Completing the square for H₈⁷⁺ as an eclipsed trigonal dumbbell

Nucleus 1 (charge 1) is at (0,0,0.48); nucleus 2 (charge 1) is at (0,0,−0.48); nuclei 3–5 (charge 1) are at height z = 0.96, 0.72 from the z axis, at azimuths 0°, 120° and 240°; nuclei 6–8 (charge 1) are at height z = −0.96, 0.72 from the z axis, at azimuths 0°, 120° and 240°. They are held fixed. An electron in ℝ³, at distances r₁, …, r₈ from them, has H = −½Δ − 1/r₁ − … − 1/r₈ in atomic units. We bound its ground energy E from below by an inequality that holds point by point.

Bounds are rounded outwards (lower ones down, upper ones up), and the proved floor on W also leaves a small margin. Gaps, and the percentages of them closed, come from the printed numbers.

For any real vector field F, ‖∇ψ + Fψ‖² ≥ 0 shows that E is at least the infimum of W = V + ½div F − ½|F|², V being H's potential. With unit vectors uᵢ pointing away from the nuclei, div uᵢ = 2/rᵢ. So F = u₁ + u₂ + u₃ + u₄ + u₅ + u₆ + u₇ + u₈ cancels V exactly, but reaches |F| = 8 far away and proves only E ≥ −32.

The point group D₃h makes the sites within {1,2} and {3–8} equivalent. The distances are
site | to 1 | to 2 | to 3 | to 4 | to 5 | to 6 | to 7 | to 8
1 | 0 | 0.96 | 0.865 | 0.865 | 0.865 | 1.61 | 1.61 | 1.61
3 | 0.865 | 1.61 | 0 | 1.25 | 1.25 | 1.92 | 2.29 | 2.29

Keep those cusps but let F = Σ fᵢuᵢ weaken with tᵢ = rᵢ/(rᵢ + 1.2). Then V + ½div F = Σ [(fᵢ − Zᵢ)/rᵢ + ½uᵢ·∇fᵢ], Zᵢ being the charges. Tuning the coefficients, and then searching among round ones nearby, gives
f₁ = 1 − 1.5t₁ − 0.5t₁² + t₁t₂ + 0.6t₁(t₃+t₄+t₅) + 0.2t₁(t₆+t₇+t₈),
f₃ = 1 − 1.9t₃ − 2.5t₃² + 0.3t₃t₁ + 0.1t₃t₂ + 0.8t₃(t₄+t₅) + 0.4t₃t₆ + 0.4t₃(t₇+t₈),
and the others by symmetry. Far away every t is 1, so Σ fᵢ = 2×2.4 + 6×(−0.2) = 3.6 and W = −6.48. At some nearer points, in floating point, with W from the two rounded columns before it:
point | all tᵢ | all fᵢ | V + ½div F | ½F² | W
centroid | 0.29 0.29 0.50 0.50 0.50 0.50 0.50 0.50 | 0.96 0.96 0.18 0.18 0.18 0.18 0.18 0.18 | −6.180 | 0.000 | −6.180
midway 1–3 | 0.27 0.51 0.27 0.45 0.45 0.59 0.62 0.62 | 0.98 0.92 0.74 0.28 0.28 −0.02 −0.13 −0.13 | −5.572 | 0.508 | −6.080
midway 3–4 | 0.33 0.55 0.34 0.34 0.47 0.63 0.63 0.65 | 0.99 0.96 0.59 0.59 0.23 −0.12 −0.12 −0.20 | −5.060 | 1.331 | −6.391
midway 1–6 | 0.40 0.27 0.51 0.56 0.56 0.40 0.50 0.50 | 0.93 0.98 0.20 0.03 0.03 0.46 0.18 0.18 | −5.764 | 0.731 | −6.495
midway 3–6 | 0.42 0.42 0.44 0.57 0.57 0.44 0.57 0.57 | 0.99 0.99 0.42 0.03 0.03 0.42 0.03 0.03 | −4.937 | 1.492 | −6.429
At a nucleus W stays finite, but can depend on the direction of approach: −6.70 ± 0.003 at 1 and −5.62 ± 0.81 at 3. The lowest value that a search finds is −6.709, at the distances 1.1, 0.65, 1.5, 1.5, 1.9, 0.90, 0.90, 1.5 from the nuclei. Points prove nothing between them, so interval arithmetic covers space, up to symmetry, with about 20000 boxes, and proves W ≥ −6.72 in all of them and beyond. Hence E ≥ −6.72.

W is concave in the coefficients, so tuning them is a convex problem. The proved floors below come from unrounded coefficients, tuned with a penalty on their size and a margin far away to spare boxes; the last column is the optimum without those, on sample points and uncertified. If ten million boxes give no proof, the penalty is raised, and the table counts only the last try. Gaps are measured from the top of −6.4379 ≤ E ≤ −6.4360, which 17 Sturmian shells give in 1.7 s.
terms in fᵢ | coefficients | E ≥ | gap/(−E) | boxes | time | optimum
tᵢ | 2 | −8.24 | 28% | 2000 | 0.2 s | −8.22
up to tᵢ² | 4 | −7.21 | 12% | 100000 | 0.7 s | −7.18
up to tᵢ⁴ | 8 | −6.94 | 7.8% | 20000 | 0.5 s | −6.92
up to tᵢ², tᵢtⱼ | 12 | −6.57 | 2.1% | 500000 | 4.3 s | −6.56
up to tᵢ³, tᵢtⱼ | 14 | −6.506 | 1.1% | 4000000 | 35 s | −6.502
up to tᵢ⁴, tᵢtⱼ, tᵢ²tⱼ, tᵢtⱼ² | 32 | −6.484 | 0.75% | 3000000 | 19 s | −6.444

From the optimum −7.18, two more powers of tᵢ close 35% of the gap, and the products tᵢtⱼ instead close 83%. Leaving out one product and its symmetric partners lowers the optimum −6.56 to −6.63 for t₁t₃ (0.865 apart), −6.61 for t₁t₆ (1.61 apart), −6.59 for t₁t₂ (0.96 apart) and −6.59 for t₃t₇ (2.29 apart), but widens the fourth row's optimal gap by under a fifth for t₃t₄ (1.25 apart) or t₃t₆ (1.92 apart).